Temple's bound by hand for the lowest S level of (K⁻, π⁻, ⁷Li)

Particle 1 is a kaon of mass 3.537, 2 is a pion of mass 1, and 3 is a ⁷Li nucleus of mass 46.81, idealized as nonrelativistic point charges in continuous space. With ħ, e and the pion's mass set to 1,
H = p₁²/7.074 + p₂²/2 + p₃²/93.62 − 3/r₁ − 3/r₂ + 1/r₁₂,
where r₁ and r₂ are measured from particle 3 and p₃ = −p₁ − p₂.
The S sector has L = 0 and even parity. Its continuum starts at E∞ = −14.79832691…, the 1s energy of (K⁻, ⁷Li), whose reduced mass is about 3.289. Enclose its lowest level E₁ with a single exponential, relative to the binding energy B = E∞ − E₁.

Bounds are rounded outwards (lower ones down, upper ones up). Gaps and the final percentages come from the printed numbers.

Removing the recoil. Particle 3's kinetic energy and a share of particle 1's attraction form a hydrogenic problem, so p₃²/93.62 − 0.211/r₁ ≥ −46.81 × 0.211²/2. That leaves an atom with a fixed centre:
H ≥ H′ = p₁²/7.074 + p₂²/2 − 2.789/r₁ − 3/r₂ + 1/r₁₂ − 1.04201…

The next level. Removing the positive term 1/r₁₂ lowers the first levels to −19.2983… (1s1s), −15.9233… (1s2s) and −15.2983… (1s3s). On 1s1s and 1s2s, r₁₂ has the matrix D ≈ [0.52851, −0.18058; −0.18058, 2.0074], and by Cauchy–Schwarz 1/r₁₂ is at least the operator that is D⁻¹ on them and 0 elsewhere (Bazley's projection). Adding D⁻¹ to their energies gives [−17.3462, 0.1756; 0.1756, −15.4093], with eigenvalues −17.362 and −15.394. 1s3s and the higher states stay put, so, rounding down, E₂ ≥ −15.4. With no level in between, (H − E₁)(H + 15.4) ≥ 0, which is Temple's E₁ ≥ ⟨H⟩ − σ²/(−15.4 − ⟨H⟩) for a state with ⟨H⟩ < −15.4 and variance σ².

An uncorrelated function. Take φ = exp(−9.87r₁ − 2.2r₂), with θᵢ the angle at particle i:
Hφ/φ ≈ −17.2834 + 0.001353/r₁ − 0.7530/r₂ + 1/r₁₂ − 0.4639 cos θ₃.
Here ⟨1/r₁⟩ = 9.87, ⟨1/r₂⟩ = 2.2, ⟨1/r₁₂⟩ ≈ 2.067 and ⟨cos θ₃⟩ = 0, so ⟨H⟩ ≈ −17.2834 + 0.0134 − 1.6566 + 2.0670 = −16.8596, which rounds up to −16.859. Also ⟨1/r₁₂²⟩ ≈ 7.887, ⟨1/r₁²⟩ = 194.8338, ⟨1/(r₁r₁₂)⟩ ≈ 20.99, ⟨1/r₂²⟩ = 9.68, ⟨1/(r₂r₁₂)⟩ ≈ 7.194, ⟨cos² θ₃⟩ = 1/3 and ⟨cos θ₃/r₁₂⟩ ≈ 0.2681. The covariances of 1/r₁, 1/r₂, 1/r₁₂ and cos θ₃ are
[97.42, 0, 0.5887, 0; 0, 4.840, 2.647, 0; 0.5887, 2.647, 3.615, 0.2681; 0, 0, 0.2681, 0.3333].
Weighted by the coefficients in Hφ/φ, the diagonal gives 0.0002 + 2.744 + 3.615 + 0.072 and the cross terms −4.234, so σ² ≈ 2.197. Subtracting 2.197/1.459 gives −18.365 ≤ E₁ ≤ −16.859.

A correlated function. Take φ = exp(−9.87r₁ − 2.6r₂ + 0.35r₁₂):
Hφ/φ ≈ −18.34245 + 0.0013528/r₁ − 0.34446/r₂ + 0.55105/r₁₂ + 0.97668 cos θ₁ + 0.91 cos θ₂ − 0.54822 cos θ₃.
Here ⟨1/r₁⟩ ≈ 9.7836, ⟨1/r₂⟩ ≈ 2.2720, ⟨1/r₁₂⟩ ≈ 2.0866, ⟨cos θ₁⟩ ≈ 0.24687, ⟨cos θ₂⟩ ≈ 0.93715 and ⟨cos θ₃⟩ ≈ −0.033232, so ⟨H⟩ ≈ −18.34245 + 0.01324 − 0.78261 + 1.14982 + 0.24111 + 0.85281 + 0.01822 = −16.84986, which rounds up to −16.849. The covariances of 1/r₁, 1/r₂, 1/r₁₂, cos θ₁, cos θ₂ and cos θ₃ are
[96.25, −0.09645, 0.7165, −0.7644, 0.2756, 0.1029; −0.09645, 5.298, 2.720, 0.2756, −0.1943, 0.006889; 0.7165, 2.720, 3.570, −0.03973, −0.1508, 0.2756; −0.7644, 0.2756, −0.03973, 0.3152, −0.01528, −0.2940; 0.2756, −0.1943, −0.1508, −0.01528, 0.02521, −0.01968; 0.1029, 0.006889, 0.2756, −0.2940, −0.01968, 0.3314].
Weighted by the coefficients in Hφ/φ, the diagonal gives 0.0002 + 0.6286 + 1.0841 + 0.3007 + 0.0209 + 0.0996 and the cross terms −1.1472, so σ² ≈ 0.987. Subtracting 0.987/1.449 gives −17.531 ≤ E₁ ≤ −16.849.

For scale, a separate calculation with 91 Hylleraas terms gives −16.88224 ≤ E₁ ≤ −16.88184, whose upper end gives B ≈ 2.08. These are several choices of exp(−αr₁ − βr₂ + γr₁₂), some tuned on a coarse grid:
choice | α, β, γ | E₁ ≤ | σ² | E₁ ≥ | gap/B
hydrogenic | 9.8655…, 2.9372…, 0 | −16.540 | 5.36 | −21.25 | 2.3
tuned for ⟨H⟩ at γ = 0 | 9.87, 2, 0 | −16.859 | 2.2104 | −18.375 | 0.73
tuned for Temple at γ = 0 | 9.87, 2.2, 0 | −16.859 | 2.197 | −18.365 | 0.72
tuned for ⟨H⟩ | 9.87, 2.2, 0.1 | −16.868 | 1.658 | −17.998 | 0.54
tuned for Temple | 9.87, 2.6, 0.35 | −16.849 | 0.987 | −17.531 | 0.33
exact cusps | 9.8655…, 2.9372…, 0.7795… | −16.785 | 2.4027 | −18.520 | 0.83

One more term, ψ = (1 + t f) exp(−9.87r₁ − 2.6r₂ + 0.35r₁₂), with t chosen for the lower bound:
f | t | E₁ ≤ | σ² | E₁ ≥ | gap/B
r₁₂² | −0.1 | −16.824 | 0.874 | −17.438 | 0.30
r₁r₂ cos θ₃ | 0.41 | −16.864 | 0.611 | −17.282 | 0.20
r₂² | 0.35 | −16.8267 | 0.858 | −17.429 | 0.29
The table leaves out f = r₁₂, (r₁ − r₂)², r₁r₂, r₁, r₂ and (r₁₂ − r₂), each of which removes under 3% of the lower bound's error. For f = r₁r₂ cos θ₃, in Lehmann's form, E₁ ≥ −15.4 + ‖(H + 15.4)ψ‖²/⟨ψ|H + 15.4|ψ⟩ ≈ −15.4 − (3.089 − 1.638t + 1.968t²)/(1.450 + 0.06533t − 0.09607t²), which at t = 0.41 is at least −17.282.

Measured from −16.88184, that function's upper bound is 0.86% of B higher and its lower bound 19% lower, against 120% without repulsion. Bazley's small matrix itself gives E₁ ≥ −17.37, which is 23% lower.